Contact forces on a line: energy bounds for AAABC with masses 2 : 1 : 1

Particles on a continuous line, at zero total momentum, have H = Σpᵢ²/2mᵢ − Σgᵢⱼ δ(xᵢ − xⱼ), with ħ = 1, masses m_A = 2, m_B = 1 and m_C = 1, and couplings g_AA = 1, g_AB = 2, g_AC = 1 and g_BC = 3. Like particles are bosons. Bound the bottom E of the spectrum of AAABC, and test its stability.

Bounds given as decimals are rounded outwards (lower ones down, upper ones up), and decimal values of ε down. Percentages come from the printed numbers.

Pairs. If the kinetic energy is shared out as Σaᵢⱼpᵢⱼ², with pᵢⱼ conjugate to xᵢ − xⱼ, each attractive pair contributes at least −g²/4a. With μ the reduced mass, the naive a = 1/(8μ) drops the pairs' overall motion, and Hall and Post's a = (mᵢ + mⱼ)/(2μΣm) does not. Their optimized version also mixes spectators' momenta into each pᵢⱼ (particles are numbered alphabetically). Percentages are gaps to the best upper bound, relative to its size.
The attractive pairs AA, AB, AC and BC get a = (1/8, 3/16, 3/16, 1/4) and E ≥ 3 × (−2) + 3 × (−16/3) + 3 × (−4/3) − 9 = −35 (112%), or a = (1/4, 9/32, 9/32, 1/4) and E ≥ 3 × (−1) + 3 × (−32/9) + 3 × (−8/9) − 9 = −76/3 (54%). With p₁₂ = (p₁ − p₂)/2, p₁₄ = (p₁ − p₄)/2 − (1/24)p₅, p₁₅ = (p₁ − p₅)/2 + (1/10)(p₂ + p₃) + (1/15)p₄ and p₄₅ = (p₄ − p₅)/2 + (3/28)(p₁ + p₂ + p₃), the shares can be a = (0.1715, 0.3576, 0.1996, 0.5822), rounded down, and E ≥ −20.39 (24%).

Orderings. Cut space into the orderings of the particles, and split each contact's g into shares y and y′ for the two orderings that meet there. In one ordering, give the particles numbers u that step up by y from left to right. Completing the squares |∂ᵢΨ + 2mᵢuᵢΨ|², with Σmu shifted to 0, absorbs those shares and leaves the energy ε = −2[Σmu² − (Σmu)²/Σm], so E ≥ min ε. One choice is y = g/2. Another is Barta's, 2mᵢuᵢ = −∂ᵢ ln ψ for ψ = exp(−Σκᵢⱼ|xᵢ − xⱼ|) with κ = μg, and then ε is ψ's local energy. Mirror images are counted together.
Here κ = 1 (AA), 4/3 (AB), 2/3 (AC) and 3/2 (BC).
ordering | ε for y = g/2 | 2mu from ψ | its ε
AAABC | −311/16 | −4, −2, 0, 5/2, 7/2 | −57/4
AAACB | −215/16 | −4, −2, 0, 1/2, 11/2 | −81/4
AABAC | −335/16 | −4, −2, −1/6, 8/3, 7/2 | −155/12
AABCA | −535/16 | −4, −2, −1/6, 13/6, 4 | −409/36
AACAB | −167/16 | −4, −2, −5/6, 4/3, 11/2 | −251/12
AACBA | −503/16 | −4, −2, −5/6, 17/6, 4 | −481/36
ABAAC | −75/4 | −4, −17/6, 2/3, 8/3, 7/2 | −577/36
ABACA | −335/16 | −4, −17/6, 2/3, 13/6, 4 | −521/36
ACAAB | −10 | −4, −13/6, −2/3, 4/3, 11/2 | −793/36
BAAAC | −135/16 | −11/2, −4/3, 2/3, 8/3, 7/2 | −283/12
Halving is limited by AABCA, where u = (0, 1/2, 3/2, 3, 7/2) and E ≥ −2[145/4 − (25/2)²/8] = −535/16 (103%). Barta's choice is limited by BAAAC, and gives E ≥ −283/12 (43%).

Best shares. Maximizing min ε, with y + y′ ≥ g at each contact, is a convex problem, whose solution is rounded here. The last column compares its multipliers with the orderings' probabilities in the best one-term trial state, each rounded so that they add up to 1.
ordering | y | ε | probability
AAABC | 0.5, 0.5, 1.185, 0.92 | −16.65 | 0.122 / 0.129
AAACB | 0.5, 0.5, 0.315, 2.08 | −16.65 | 0.104 / 0.094
AABAC | 0.5, 0.669, 0.815, 1.021 | −16.65 | 0.111 / 0.120
AABCA | 0.5, 0.632, 1.303, −0.021 | −16.67 | 0.083 / 0.099
AACAB | 0.5, 0.225, 0.685, 1.917 | −16.65 | 0.091 / 0.082
AACBA | 0.5, 0.134, 1.697, 0.083 | −16.66 | 0.081 / 0.091
ABAAC | 0.146, 1.331, 0.5, 0.954 | −16.66 | 0.110 / 0.112
ABACA | 0.111, 1.368, 0.866, 0.046 | −16.66 | 0.083 / 0.091
ACAAB | 0.121, 0.775, 0.5, 1.889 | −16.66 | 0.092 / 0.082
BAAAC | 1.854, 0.5, 0.5, 0.879 | −16.65 | 0.123 / 0.100
So E ≥ −16.67, and with six decimals in y, E ≥ −16.66 (1.1%, 0.1 s).

Upper bounds. The state exp(−Σ c × gap between neighbours) is continuous if each rate c depends only on the two groups that the gap separates, and an ordering then has weight Π1/c, as does its mirror image.
Barta's ψ has c = 4 (A|AABC), 11/2 (B|AAAC), 7/2 (C|AAAB), 6 (AA|ABC), 41/6 (AB|AAC), 37/6 (AC|AAB) and 6 (BC|AAA), and the weighted mean of its ε gives E ≤ −16.21. Rates (4.4, 4.9, 3.6, 6.4, 6.9, 6.4, 6) give −16.42, and a sum of six such terms gives −16.48 (8.4 s).

Result. The same method bounds the fragments, whose energies are the break-up thresholds. For the whole cluster, −16.66 ≤ E ≤ −16.48. The thresholds obey E(AABC) ≥ −9.62, E(AAAB) ≥ −9.12, E(ABC) + E(AA) ≥ −5.48 and E(AAB) + E(AC) ≥ −4.55, and the rest are no lower than the last, so AAABC is stable by at least 6.8.